The best shape of cluster for the t–J model on the square lattice at n = 3/5

Spin-½ electrons move on an infinite two-dimensional lattice, and the operators c are projected so that no site is doubly occupied. The bond vectors, in the lattice basis, are (1,0), (0,1). Each site has four bonds.

  H = Σ_bonds [−t T_ij + J(S_i·S_j − (1/4) n_i n_j)],

with T_ij = Σ_σ (c†_iσ c_jσ + h.c.), n_i = n_i↑ + n_i↓ and S_i the spin at i. Here t = 1 and J = 0.5. There are n = 3/5 electrons per site, and e is the ground-state energy per site.

Which of these clusters of eight sites gives the highest lower bound on e? Sites are named by position, so 10 is the site at (1,0).
  (a) 01 02 03 12 20 21 22 31
  (b) 00 01 02 11 20 21 22 31
  (c) 01 02 03 10 11 20 21 22
  (d) 02 10 11 12 13 21 22 31
  (e) 01 02 03 11 12 20 21 22
  (f) 00 01 02 10 11 12 20 22
  (g) 01 02 10 11 12 13 21 22
  (h) 00 01 02 03 10 11 12 13
  (i) 00 01 02 10 11 12 20 21

Bounds are rounded outwards (lower ones down, upper ones up). Gaps come from the printed numbers.

Averaging a ground state over the lattice's symmetries keeps its energy and gives equivalent terms equal means. So if a cluster operator h has the same total coefficient, for each type of term, as one cell of H − μ Σ n_i, then e − 0.6μ = ⟨h⟩, which is at least the lowest level λ of h over all sectors of particle number and Sᶻ. Each bound has its own best μ, and a cluster's means refer to a mixture of the lowest states of h with the right density. A cell has two bonds, so with the sites numbered as listed, equal weights are:
cluster | bonds | shape | weight of a bond | of a site
(a) | 12 23 24 47 56 67 68 | tree | 2/7 | 1/8
(b) | 12 23 24 46 56 67 68 | tree | 2/7 | 1/8
(c) | 12 15 23 45 46 57 67 78 | 4-ring, four dangling sites | 1/4 | 1/8
(d) | 14 23 34 36 45 47 67 68 | 4-ring, four dangling sites | 1/4 | 1/8
(e) | 12 14 23 25 45 47 58 67 78 | two 4-rings, two dangling sites | 2/9 | 1/8
(f) | 12 14 23 25 36 45 47 56 68 | two 4-rings, two dangling sites | 2/9 | 1/8
(g) | 12 14 25 34 45 47 56 58 78 | two 4-rings, two dangling sites | 2/9 | 1/8
(h) | 12 15 23 26 34 37 48 56 67 78 | three 4-rings | 1/5 | 1/8
(i) | 12 14 23 25 36 45 47 56 58 78 | three 4-rings | 1/5 | 1/8

Upper bounds come from trial states. Uncorrelated sites, filled at random, have energy −0.09. A Fermi sea with one fixed spin direction on each site (a net spin of 0.30 per site) gives e ≤ −0.7914. Separate strips holding 7/8 of the bonds, in matrix-product states of bond dimension 120, give e ≤ −0.9192. A gap is the distance from a lower bound to −0.9192, relative to the energy −0.09 + 0.9192 = 0.8292 gained over the uncorrelated sites.

Each bound is at its best μ. N lists the particle numbers in one optimal mixture, with uncertified probabilities.
cluster | equal weights | optimized weights | gap | N | seconds
(a) | −1.4146 | −1.3670 | 54% | 4 (0.20), 5 (0.80) | 0.5
(b) | −1.3329 | −1.2671 | 42% | 4 (0.483), 5 (0.234), 6 (0.283) | 0.9
(c) | −1.3795 | −1.2771 | 43% | 4 (0.20), 5 (0.80) | 2
(d) | −1.2968 | −1.2272 | 37% | 4 (0.20), 5 (0.80) | 1
(e) | −1.2779 | −1.2293 | 37% | 4 (0.20), 5 (0.80) | 0.8
(f) | −1.2791 | −1.2225 | 37% | 4 (0.20), 5 (0.80) | 0.7
(g) | −1.2377 | −1.1756 | 31% | 4 (0.20), 5 (0.80) | 0.7
(h) | −1.2438 | −1.2047 | 34% | 4 (0.36), 5 (0.48), 6 (0.16) | 0.5
(i) | −1.2476 | −1.1888 | 33% | 4 (0.20), 5 (0.80) | 0.8

Cluster (g) is best either way. More bonds do not settle it: (h) has 10, against 9 in (g). Reweighting helps (c) most, by 0.1024.

The weights of (a), at μ = 0.36, round to
  h = −0.85(T_12 + T_23 + T_56 + T_68)/4 − 0.75(T_24 + T_67)/2 − 0.4 T_47 + 0.2(S_1·S_2 + S_2·S_3 + S_5·S_6 + S_6·S_8)/4 + 0.53(S_2·S_4 + S_6·S_7)/2 + 0.27 S_4·S_7 − 0.07(n_1 n_2 + n_2 n_3 + n_5 n_6 + n_6 n_8)/4 + 0.01(n_2 n_4 + n_6 n_7)/2 − 0.19 n_4 n_7 − 0.16(n_1 + n_3 + n_5 + n_8)/4 − 0.28(n_2 + n_6)/2 + 0.08(n_4 + n_7)/2.
With 0, 1, 2, … electrons the lowest levels are about 0.00, −0.70, −1.23, −1.47, −1.584, −1.583, −1.564, −1.38, −1.06. The proved minimum gives e ≥ −1.5839 + 0.36 × 0.6 = −1.3679. A separate certificate, not shown, has less rounded coefficients, and its own minimum over all particle numbers gives −1.3670.

The weights of (i), at μ = 0.16, round to
  h = −0.35(T_12 + T_14)/2 − 0.29(T_23 + T_47)/2 − 0.7(T_25 + T_45)/2 − 0.15(T_36 + T_78)/2 − 0.51(T_56 + T_58)/2 + 0.18(S_1·S_2 + S_1·S_4)/2 + 0.09(S_2·S_3 + S_4·S_7)/2 + 0.4(S_2·S_5 + S_4·S_5)/2 + 0.33(S_5·S_6 + S_5·S_8)/2 − 0.1(n_1 n_2 + n_1 n_4)/2 − 0.12(n_2 n_3 + n_4 n_7)/2 − 0.05(n_2 n_5 + n_4 n_5)/2 − 0.06(n_3 n_6 + n_7 n_8)/2 + 0.08(n_5 n_6 + n_5 n_8)/2 + 0.07 n_1 − 0.03(n_2 + n_4)/2 + 0.07(n_3 + n_7)/2 − 0.2 n_5 − 0.07(n_6 + n_8)/2.
The levels are about 0.00, −0.77, −1.15, −1.239, −1.283, −1.285, −1.23, −1.06, −0.79. The proved minimum gives e ≥ −1.2853 + 0.16 × 0.6 = −1.1893. A separate certificate with less rounded coefficients gives −1.1888.

For (g), at μ = 0.19, h is the sum over rows of the coefficient times the average of the operators.
operators | equal share | mean at equal shares (uncertified) | optimized coefficient, rounded
T_ij, total −2:
  T_12, T_78 | 2/9 | 0.69 | −0.22
  T_14, T_25, T_47, T_58 | 4/9 | 0.47 | −0.97
  T_34, T_56 | 2/9 | 0.62 | −0.34
  T_45 | 1/9 | 0.33 | −0.47
S_i·S_j, total 1:
  S_1·S_2, S_7·S_8 | 2/9 | −0.07 | 0.14
  S_1·S_4, S_2·S_5, S_4·S_7, S_5·S_8 | 4/9 | −0.10 | 0.39
  S_3·S_4, S_5·S_6 | 2/9 | −0.12 | 0.19
  S_4·S_5 | 1/9 | −0.02 | 0.28
n_i n_j, total −0.25:
  n_1 n_2, n_7 n_8 | 2/9 | 0.21 | −0.06
  n_1 n_4, n_2 n_5, n_4 n_7, n_5 n_8 | 4/9 | 0.28 | −0.11
  n_3 n_4, n_5 n_6 | 2/9 | 0.30 | 0.02
  n_4 n_5 | 1/9 | 0.31 | −0.1
n_i, total −0.19:
  n_1, n_2, n_7, n_8 | 1/2 | 0.57 | −0.02
  n_3, n_6 | 1/4 | 0.68 | 0
  n_4, n_5 | 1/4 | 0.58 | −0.17
The levels are about 0.00, −0.77, −1.18, −1.256, −1.288, −1.290, −1.276, −1.11, −0.84. The proved minimum gives e ≥ −1.2902 + 0.19 × 0.6 = −1.1762. A separate certificate with less rounded coefficients gives −1.1756. Equal weights let ⟨T_12⟩ exceed ⟨T_45⟩ by 0.36, and the optimum brings both to about 0.51.

The gap 0.2564 of (g) splits among the terms of H by the difference of their uncertified means:
term | coefficient per site | mean in the bound | in the best trial state | part of the gap
T_ij | −2 | 0.5052 | 0.3848 | 0.241
S_i·S_j | 1 | −0.0882 | −0.0690 | 0.019
n_i n_j | −0.25 | 0.3076 | 0.3229 | −0.004

Two shapes can share H, each adding its own λ. Pairing (g) with (a), (b), (c), (d), (e), (f), (h) or (i) gains nothing at this precision.

Result: −1.1756 ≤ e ≤ −0.9192, a gap of 31%. The lower bound comes from the separate certificate for cluster (g). The best mean-field energy found, −0.7914, is too high by 0.1278 to 0.3842.

With J tripled, the optimized bounds become (a) −1.7887, (b) −1.6509, (c) −1.6750, (d) −1.6072, (e) −1.6194, (f) −1.6268, (g) −1.5416, (h) −1.6152 and (i) −1.5584, so the lead is unchanged.